Exactly solvable pieces for the spin-1/2 Heisenberg model on a bond-depleted triangular lattice, J = (1, 1, 1, 1)

Spins 1/2 sit on an infinite triangular lattice with 1/3 of its bonds removed. Its 2D cell has four sites (A, B1, B2, C), and B1(−1,0) is B1 shifted by (−1,0) cells. Each cell's eight bonds form four symmetry classes:
class 1, J₁ = 1: A–B1, A–B1(−1,0), A–B2, A–B2(−1,0) (making one-dimensional strands)
class 2, J₂ = 1: B1–B2 (making dimers)
class 3, J₃ = 1: A–C, A–C(0,1) (making chains)
class 4, J₄ = 1: B1–B2(0,1) (making dimers)
H = Σ J Sᵢ·Sⱼ counts each bond once, with ħ = 1. Bound the ground-state energy per site, e.

Decimal bounds are rounded outwards (lower ones down, upper ones up). Gaps and percentages come from the printed numbers.

Let cₖ be the mean of ⟨S·S⟩ over class k. The classes have 1, 1/4, 1/2 and 1/4 bonds per site, so e = c₁ + (1/4)c₂ + (1/2)c₃ + (1/4)c₄. An operator inequality on a small piece, averaged over its symmetry copies, constrains c₁, c₂, c₃ and c₄ in any state. Minimizing e under such constraints gives a lower bound. A piece's sites are numbered as listed, and a sum of spins shares its letter with its quantum number.

Single bonds allow −3/4 ≤ c₁, c₂, c₃, c₄ ≤ 1/4, so e ≥ −3/2, with the optimum c = (−3/4, −3/4, −3/4, −3/4).

Stars.
(a) On the four-arm star {A, B1, B2, C, C(0,1)}, K = S₂+S₃+S₄+S₅ and T = S₁+K give S₁·K = (1/2)T(T+1) − (1/2)K(K+1) − 3/8, with minimum −3/2 at (K, T) = (2, 3/2) (next −1 at (1, 1/2), then 0 at (0, 1/2)). Its bonds 1–2, 1–3 (class 1) and 1–4, 1–5 (class 3) give 2c₁ + 2c₃ ≥ −3/2, which the last optimum's −3 violates.
(b) The four-arm star {B1, A, B2, A(1,0), B2(0,1)} has the levels of (a). Its bonds 1–2, 1–4 (class 1), 1–3 (class 2) and 1–5 (class 4) give 2c₁ + c₂ + c₄ ≥ −3/2, which the last optimum's −3 violates.
By (a) and (b), e = (1/4)(2c₁ + 2c₃) + (1/4)(2c₁ + c₂ + c₄) ≥ −3/8 − 3/8 = −3/4, now at c = (−1/4, −1/4, −1/2, −3/4).

Simplices.
(c) On the triangle {A, B1, B2}, T = S₁+S₂+S₃ gives S₁·S₂ + S₁·S₃ + S₂·S₃ = (1/2)T(T+1) − 9/8, with minimum −3/4 at T = 1/2 (next 3/4 at 3/2). Its bonds 1–2, 1–3 (class 1) and 2–3 (class 2) give 2c₁ + c₂ ≥ −3/4, which the last optimum's −3/4 just meets.
They gain nothing, as c = (−1/4, −1/4, −1/2, −3/4) still satisfies the one inequality kept for these pieces.

Complete multipartite pieces.
(d) On the square {A, A(1,0), B1, B2} (opposite corners first), K = S₁+S₂, L = S₃+S₄ and T = K+L give K·L = (1/2)T(T+1) − (1/2)L(L+1) − (1/2)K(K+1), with minimum −2 at (K, L, T) = (1, 1, 0) (next −1 at (1, 1, 1)). Its four bonds of class 1 give 4c₁ ≥ −2, which the last optimum's −1 satisfies.
They gain nothing, as c = (−1/4, −1/4, −1/2, −3/4) still satisfies the one inequality kept for these pieces.

Pieces with weighted inner bonds.
(e) On the 7-site piece {A, C, C(0,1), B1, B2, B1(−1,0), B2(−1,0)}, K = S₄+S₅, L = S₆+S₇, M = S₂+S₃+K+L and T = S₁+M give 2S₁·M + S₆·S₇ + S₄·S₅ = T(T+1) − M(M+1) + (1/2)L(L+1) + (1/2)K(K+1) − 9/4, with minimum −7/2 at (K, L, M, T) = (0, 0, 1, 1/2), (0, 1, 2, 3/2) and (1, 1, 3, 5/2) (next −5/2 at (0, 1, 1, 1/2) and (1, 1, 2, 3/2)), up to swapping like groups of sites. Its bonds 1–4, 1–5, 1–6, 1–7 (class 1), 4–5, 6–7 (class 2) and 1–2, 1–3 (class 3), counted with their weights, give 8c₁ + 2c₂ + 4c₃ ≥ −7/2, which the last optimum's −9/2 violates.
By c₄ ≥ −3/4 and (e), e = (1/4)c₄ + (1/8)(8c₁ + 2c₂ + 4c₃) ≥ −3/16 − 7/16 = −5/8, now at c = (−5/28, −3/28, −13/28, −3/4).

Trial states give upper bounds.
Point the spins in a plane, with A at 0°, B1 at 135°, B2 at 225°, C at 150°, and turn them by 0° and 60° per cell along the two axes. Then c₁ = (1/4)cos 135°, c₂ = (1/4)cos 90°, c₃ = (1/4)cos 150° and c₄ = (1/4)cos 150°, so e ≤ −0.3391.
Put B2 and C down and A and B1 up in every cell. Then 2 of 4, 1 of 1, 2 of 2 and 1 of 1 bonds are antiparallel, so c = (0, −1/4, −1/4, −1/4) and e ≤ −1/4 = −0.25.
On each antiparallel bond, with i up and j down, now apply exp(−2iθ SˣᵢSʸⱼ), and write s = sin θ, u = cos θ. These gates commute, and a partner of spin S shortens a site's mean spin by u^(2S). Summing 2S over a site's partners gives m = 4 (A, B2) and 2 (B1, C). With g = uᵐ⁻¹, a gated bond's ⟨S·S⟩ is multiplied by gᵢgⱼ + s(gᵢ + gⱼ), and any other's by u^(2S) for each partner that its ends don't share:
  c₁ = (1/8)u⁴ − (1/8)u⁶ − (1/4)su³
  c₂ = −(1/4)u⁴ − (1/4)su − (1/4)su³
  c₃ = −(1/4)u⁴ − (1/4)su − (1/4)su³
  c₄ = −(1/4)u⁴ − (1/4)su − (1/4)su³
At s = 0.39, c ≈ (−0.062455, −0.345637, −0.345637, −0.345637) and e ≤ −0.4080.
Or isolate the bonds {A, C} and {B1, B2}, repeated in every cell. Rotation-averaged ground states make all other bonds vanish. So e ≤ (−2 × 3/4)/4 = −3/8 = −0.375.

Each row keeps the pieces above it, except in the last column. Gaps run from the exact fractions above to the −0.4080 of the gated state, relative to its magnitude.
pieces added | inequalities kept for these pieces (the strongest for each left side) | e ≥ | gap | e ≥ from these and single bonds
single bonds | 8 | −1.5000 | 268% | −1.5000
stars | 13 | −0.7500 | 84% | −0.7500
simplices | 1 | −0.7500 | 84% | −1.0000
complete multipartite pieces | 1 | −0.7500 | 84% | −1.2500
pieces with weighted inner bonds | 22 | −0.6250 | 53% | −0.6250
The last column also rests on:
  for simplices, e = (1/4)(−c₂) + (1/2)c₃ + (1/4)c₄ + (1/2)(2c₁ + c₂) ≥ −1/16 − 3/8 − 3/16 − 3/8 = −1
  for complete multipartite pieces, e = (1/4)c₂ + (1/2)c₃ + (1/4)c₄ + (1/4)(4c₁) ≥ −3/16 − 3/8 − 3/16 − 1/2 = −5/4
Of the inequalities kept in all rows together, 32 aren't printed above, as no bound in the table needs them.

So −0.6250 ≤ e ≤ −0.4080. The gated state leaves slack 0.4044 in c₄ ≥ −3/4 and 0.9265 in (e). Multiplied by 1/4 and 1/8, that is 47% and 53% of the gap of 0.2170. With e ≤ −0.4080, the inequalities above force c₁ ≥ −0.500; c₄ ≤ 0.118.

Varying J₂ alone also uses:
  c₂ + c₄ ≥ −1, from equal weights on the two-arm star {B1, B2, B2(0,1)}
  3c₁ + 2c₂ + 2c₄ ≥ −9/4, from weights 2 (1–2, 1–3, 1–4) and 1 (3–4) on the tailed triangle {B1, B2(0,1), A, B2}
  4c₁ + c₂ + 4c₃ ≥ −11/4, from weights 2 (1–2, 1–3, 1–4, 1–5) and 1 (4–5) on the 5-site piece {A, C, C(0,1), B1, B2}
The bound is then a broken line:
J₂ | optimal c | e ≥
0 to 1 | (−1/4, 1/4, −1/2, −3/4) | −11/16 + (1/16)J₂
1 to 13/8 | (−3/20, −3/20, −1/2, −3/4) | −47/80 − (3/80)J₂
13/8 to 2 | (−1/12, −5/12, −1/2, −7/12) | −23/48 − (5/48)J₂